A Delsarte–Yudin test of an extended cyclic code of length 13 and dimension 6 over GF(2) as a ground state of exp(−2r)/r on S¹²

N = 64 classical particles lie on the unit sphere in ℝ¹³, and r is the chord between two. The energy E sums exp(−2r)/r over all 2016 pairs, and E₀ is its minimum. The candidate is the sequences of length 12 over GF(2) that obey the linear recurrence with characteristic polynomial z⁶ + z⁵ + z⁴ + z² + z + 1, each followed by its sum, with each symbol replaced by ±1 and the whole vector normalized.

Bounds are rounded outwards (lower ones down, upper ones up). Unlike other decimals, differences from a bound (also as percentages) use its printed value.

Words that differ in w places have the inner product 1 − (2/13)w. The code is linear, and listing it gives each word's partners as 7 at w = 4, 36 at w = 6, 15 at w = 8, 4 at w = 10, 1 at w = 12.

Write exp(−2r)/r as f(t), with t = x·y = 1 − r²/2. The zonal polynomials of S¹² are P₁ = t, P₂ = (13t² − 1)/12, P₃ = (5t³ − t)/4, P₄ = (85t⁴ − 30t² + 1)/56, … Decimals are calculated from unrounded values, and then rounded.
t | partners n | f | P₂ | P₃ | P₄
−11/13 | 1 | 0.0111513 | 9/13 | −1199/2197 | 82447/199927
−7/13 | 4 | 0.017074 | 3/13 | −133/2197 | −1973/199927
−3/13 | 15 | 0.0276466 | −1/39 | 93/2197 | −1273/199927
1/13 | 36 | 0.0486056 | −1/13 | −41/2197 | 421/28561
5/13 | 7 | 0.0980164 | 1/13 | −55/2197 | −5633/199927
So E/N = ½ Σ n f = 1.46503. The candidate's structure factors S_k = 1 + Σ n P_k are S₁ = 0, S₂ = 0, S₃ = 0, S₄ = 322048/199927, so it's a 3-design. Any configuration's S_k are sums of squares, and for h = Σ c_k P_k,
2E/N = 64c₀ − h(1) + Σ n (f − h) + Σ_(k≥1) c_k S_k.
A bound needs h ≤ f and c₁, c₂, … ≥ 0.

In an ideal 3-design, the 63 partners would have Σt = −1, Σt² = 51/13, Σt³ = −1. Gauss quadrature puts them at the roots of 325t² + 78t − 19, that is at −0.3899, 0.1499, with weights 19.35, 43.65. Let h touch f nearby. The divided differences of f at −2/5, −2/5, 1/7, 1/7 are
order 0: 0.0210375, 0.0210375, 0.0556812, 0.0556812
order 1: 0.032658, 0.0638174, 0.117535
order 2: 0.0573989, 0.0989538
order 3: 0.0765485
Newton's products expand as
t + 2/5 = 2/5 + P₁
(t + 2/5)² = 77/325 + (4/5) P₁ + (12/13) P₂
(t + 2/5)²(t − 1/7) = 9/325 + (43/175) P₁ + (276/455) P₂ + (4/5) P₃
So h = 0.0498196 + 0.0973861 P₁ + 0.0994174 P₂ + 0.0612388 P₃. The slack f − h = (t + 2/5)²(t − 1/7)² f⁽⁴⁾(ξ)/24 is nonnegative, like every derivative of f. Hence E₀/N ≥ (64c₀ − h(1))/2 ≈ (64 × 0.0498196 − 0.307862)/2, and
1.4402 ≤ E₀/N ≤ 1.4651.

These bounds differ by 0.0249, which is 14% of the 0.180 saved over random positions. Of the slack, 16.8% comes from t = −11/13, 3.7% from t = −7/13, 7.8% from t = −3/13, 6.2% from t = 1/13 and 65.5% from t = 5/13. The candidate is not a ground state: numerical descent reaches a verified E/N ≤ 1.4453, which is below the candidate's E/N by 0.0197, or 79% of the gap. So 1.4402 ≤ E₀/N ≤ 1.4453.

Lower degrees give 1.27 (degree 1, contacts at −0.016) and 1.373 (degree 2, contacts at −1, 0.047).